Stability against breakup of d p π⁻ π⁻

Four point charges move in continuous three-dimensional space, with H = Σ pᵢ²/2mᵢ + Σᵢ<ⱼ qᵢqⱼ/rᵢⱼ and ħ = 1. Particles 1 to 4 are d, p, π⁻, π⁻, with charges +1, +1, −1, −1 and masses 17.75, 8.88, 1.321, 1.321 in muon masses, so that energies are in muonic hartree. Only Coulomb forces act, and nothing decays. E is the bottom of the spectrum, at zero total momentum, with identical particles symmetric in space. Labels such as 13 name groups of particles. Is there a bound state, and by how much?

All bounds are rounded outwards (lower ones down, upper ones up), with T and the required −V rounded up. Percentages come from the printed numbers and, except the first trial function's, are rounded down.

By the HVZ theorem the continuum starts at the lowest breakup into two fragments. A trial energy proves binding only against lower bounds on those. A fragment with no attraction counts as 0, and a pair with attraction −g/r and ν = 1/mᵢ + 1/mⱼ has −g²/(2ν). Triples are bounded below by a verified local energy (Barta) or by their pairs. Upper bounds come from Gaussians or from their own breakups. Rounded outwards:
13 (d π⁻), 14: g = 1, ν = 1/17.75 + 1/1.321, energy [−0.61475, −0.61474]
23 (p π⁻), 24: g = 1, ν = 1/8.88 + 1/1.321, energy [−0.57497, −0.57496]
123 (d p π⁻), 124: [−0.65855, −0.65654], at least 6.7% below its pair 13
134 (d π⁻ π⁻): [−0.64962, −0.64640], at least 5.1% below its pair 13
234 (p π⁻ π⁻): [−0.60629, −0.60305], at least 4.8% below its pair 23

The breakups, up to symmetry, are:
fragments | their charges | energy
13 + 24 | 0, 0 | [−1.18972, −1.18970]
123 + 4 | +1, −1 | [−0.65855, −0.65654]
134 + 2 | −1, +1 | [−0.64962, −0.64640]
234 + 1 | −1, +1 | [−0.60629, −0.60305]
12 + 34 | +2, −2 | 0
The lowest is 13 + 24.

A first trial function is exp(−Σ aᵢⱼrᵢⱼ²), with a₁₃ = a₁₄ = 0.19, a₂₃ = a₂₄ = 0.16 and the rest zero. Its kinetic energy is (3/2)Σaν ≈ (3/2)(2 × 0.19 × 0.8133 + 2 × 0.16 × 0.8696) ≈ 0.881. Each ⟨1/r⟩ is √(8/(πΩ)), where Ω is the pair's resistance in a network of conductances aᵢⱼ: Ω₁₂ = 5.757, Ω₁₃ = Ω₁₄ = 4.060, Ω₂₃ = Ω₂₄ = 4.554, Ω₃₄ = 5.714. The potential energy is 0.6651 − 2 × 0.7920 − 2 × 0.7478 + 0.6676 ≈ −1.747. The total, about −0.866, is 27% short of −1.18972.

Sums of such Gaussians, symmetrized and with every aᵢⱼ locally optimized as a random search adds terms, under a growing cap on their widths, give in ball arithmetic the upper bounds U. Margins are relative, and rounded down.
Gaussians | U | margin below −1.18972 | seconds
1 | −1.025 | −13.9% | 0.07
3 | −1.181 | −0.733% | 0.2
8 | −1.257 | 5.65% | 0.7
20 | −1.27499 | 7.16% | 2.6
60 | −1.27856 | 7.46% | 6.8
200 | −1.27886 | 7.49% | 25

U first passes −1.18972 with eight Gaussians. The system is bound, by at least 0.0891. A separate comparison with the clamped-nuclei curve of H₂ gives E ≥ −1.3557, so the binding energy is at most 0.166.

In the last trial state (⟨1/r⟩ is rounded so as to raise the energy, and ⟨r⟩ is uncertified):
pairs | qᵢqⱼ | ⟨1/r⟩ | ⟨r⟩ | ⟨r⟩ of the pair alone
12 | +1 | 0.66352 | 1.76 | –
13, 14 | −1 | 0.97966 | 1.55 | 1.22
23, 24 | −1 | 0.92831 | 1.61 | 1.30
34 | +1 | 0.59472 | 2.17 | –
Its potential energy is thus V ≤ −2.5577, and its kinetic energy is found to be T ≤ 1.0492/m₁ + 0.90865/m₂ + 0.73807/m₃ + 0.73807/m₄. For other masses the same state, best dilated, gives E ≤ −V²/(4T). That proves binding if it's below each breakup whose fragments don't have opposite charges, since a 1/r tail binds any that do. For example:
change | T | E ≤ | those breakups ≥ | verdict
m₁ × 0.8 | 1.2937 | −1.2641 | −1.1793 (13 + 24) | bound
m₁ × 1.25 | 1.2671 | −1.2907 | −1.1984 (13 + 24) | bound
m₂ × 0.8 | 1.3045 | −1.2537 | −1.1717 (13 + 24) | bound
m₂ × 1.25 | 1.2585 | −1.2995 | −1.2051 (13 + 24) | bound
m₃ × 0.8 | 1.4186 | −1.1528 | −1.0870 (14 + 23) | bound
m₃ × 1.25 | 1.1672 | −1.4011 | −1.3304 (13 + 24) | bound
m₃ and m₄ × 0.8 | 1.5583 | −1.0495 | −0.9710 (13 + 24) | bound
m₃ and m₄ × 1.25 | 1.0554 | −1.5496 | −1.4516 (13 + 24) | bound
At the original masses it's enough that −V ≥ 2.4671 > √(4 × 1.2789 × 1.18972). The repulsions add up to at most 1.259 and can only raise thresholds, so they could all be 7.1% stronger.

Suppose that only one level of the trial state's symmetry lay below ρ = −1.18972, which isn't proved. With the state's variance of 0.0295 and ρ − U ≥ 0.0891, Temple's inequality would give E ≥ −1.2788607 − 0.0295/0.0891 ≥ −1.610, no better than −1.3557. A further calculation, which weights the residual by the inverse kinetic energy (Lehmann and Goerisch), would give −1.279141. Without the hypothesis, this shows only that some level lies between that value and ρ.